Partition function of an Ising spin glass on a 3×4 patch of the triangular lattice

Spins σ = ±1 on sites a to l have H = −ΣJσσ′ over 23 bonds.
J = 1: af, bg, cg, ef, ei, ej, fg, fk, gh, gk, gl, hl, ij, kl
J = −1: ab, ae, bc, bf, cd, ch, dh, fj, jk
Bound ln Z at kT = 2.

Bounds are rounded outwards (lower ones down, upper ones up), and the gaps between them come from the printed numbers.

As a trial state, keep only the tree ab, af, bc, dh, ei, fk, gk, gl, hl, ij, jk. Correlations multiply along it, with t = tanh(1/2) = 0.4621, so the other bonds' J⟨σσ⟩ are: ae via fkji, t⁵; bf via a, t²; bg via afk, −t⁴; cd via bafkglh, t⁸; cg via bafk, t⁵; ch via bafkgl, −t⁷; ef via ijk, −t⁴; ej via i, t²; fg via k, t²; fj via k, t²; gh via l, t²; kl via g, t². Gibbs–Bogoliubov adds (6t² − 2t⁴ + 2t⁵ − t⁷ + t⁸)/T to 12 ln 2 + 11 ln cosh(1/2), so ln Z ≥ 10.253. Retuning the tree's correlations gives 10.696, with gl moving most, to 0.85.

If a random tree contains each bond with probability ρ, then H is the mean of tree models with couplings J/ρ, and convexity bounds ln Z from above. With the three trees
ab, ae, af, cd, ch, fg, fj, gk, hl, ij, kl
ab, bf, bg, cd, cg, dh, ef, ei, fk, jk, kl
af, bc, bg, dh, ei, ej, fk, gh, gk, gl, jk
equally likely, ln Z ≤ 12 ln 2 + (20/3) ln cosh(3/4) + (13/3) ln cosh(3/2) ≤ 13.747. Over all 76,987 spanning trees, ρ is the effective resistance: it runs from 179/461 on fg to about 0.61 on cd. The unrounded values give 13.533.

Any n sites can hold Σρ ≤ n − 1, and within that limit the best ρ evens out |J|/ρ. Taking the densest part each time, and then contracting it, gives the bonds among a, b, c, e, f, g, h, j, k, l, with Σ|J| = 19 for nine tree bonds; then cd, dh, ei, ij, with Σ|J| = 4 for two tree bonds. So ln Z ≤ 12 ln 2 + 9 ln cosh(19/18) + 2 ln cosh(1) ≤ 13.476, whatever the signs.

Splitting Z by the relative signs of some spins merges them into one, which feels the sum of their fields. Each line bounds one branch's ln Z with its own best ρ, after any constant ΣJσσ′/T among the merged spins.
b = g: field −a + h + k + l; 1/2 + 11 ln 2 + 8 ln cosh(15/16) + 2 ln cosh(3/4) ≤ 11.738
b = −g: field −a − 2c − 2f − h − k − l; −1/2 + 11 ln 2 + 8 ln cosh(9/8) + 2 ln cosh(1) ≤ 12.249
b = g = h: field −a − c − d + k + 2l; 1 + 10 ln 2 + 7 ln cosh(1) + 2 ln cosh(3/4) ≤ 11.485
b = g = −h: field −a + c + d + k; 10 ln 2 + 6 ln cosh(11/12) + 2 ln cosh(3/4) + ln cosh(1/2) ≤ 9.800
b = −g = h: field −a − 3c − d − 2f − k; −1 + 10 ln 2 + ln cosh(3/2) + 5 ln cosh(11/10) + 2 ln cosh(1) + ln cosh(1/2) ≤ 10.335
b = −g = −h: field −a − c + d − 2f − k − 2l; 10 ln 2 + 6 ln cosh(7/6) + ln cosh(1) + 2 ln cosh(3/4) ≤ 11.279
The table sums Z over these branches and those of further splits, giving each its own retuned tree for the lower bound. The spins are picked greedily for the upper bound, in an untimed search. Gaps are relative to ln Z − 12 ln 2, which by enumeration is 2.776.
spins merged | ln Z ≥ | ln Z ≤ | gap | time
bg | 10.793 | 12.719 | 69% | 0.1 s
bgh | 10.847 | 12.325 | 53% | 0.2 s
bghf | 10.921 | 12.094 | 42% | 0.3 s
bghfe | 10.972 | 11.472 | 18% | 0.5 s
bghfec | 11.036 | 11.272 | 8.5% | 0.8 s
bghfecj | 11.083 | 11.157 | 2.7% | 0.7 s
bghfecjk | 11.093 | 11.094 | 0.036% | 0.2 s

Of twelve rings of 3 bonds, aef, bcg, bfg, cdh, cgh and efj are frustrated; of 13 rings of 4 bonds, abfe, abgf, bfkg, cglh, efji and efkj are frustrated. Enumeration gives the levels −17 (×2), −13 (×24), −11 (×56), −9 (×104), … and ln Z = 11.094. Bethe's choice ρ = 1 gives 11.080, which the bounds already show to be too low. At other temperatures, without branching, ln Z is bounded as follows.
T | tree ≥ | exact | reweighted ≤
8 | 8.41 | 8.50 | 8.69
4 | 8.79 | 9.03 | 9.76
1 | 17.84 | 17.97 | 23.87
1/2 | 34.69 | 34.70 | 46.70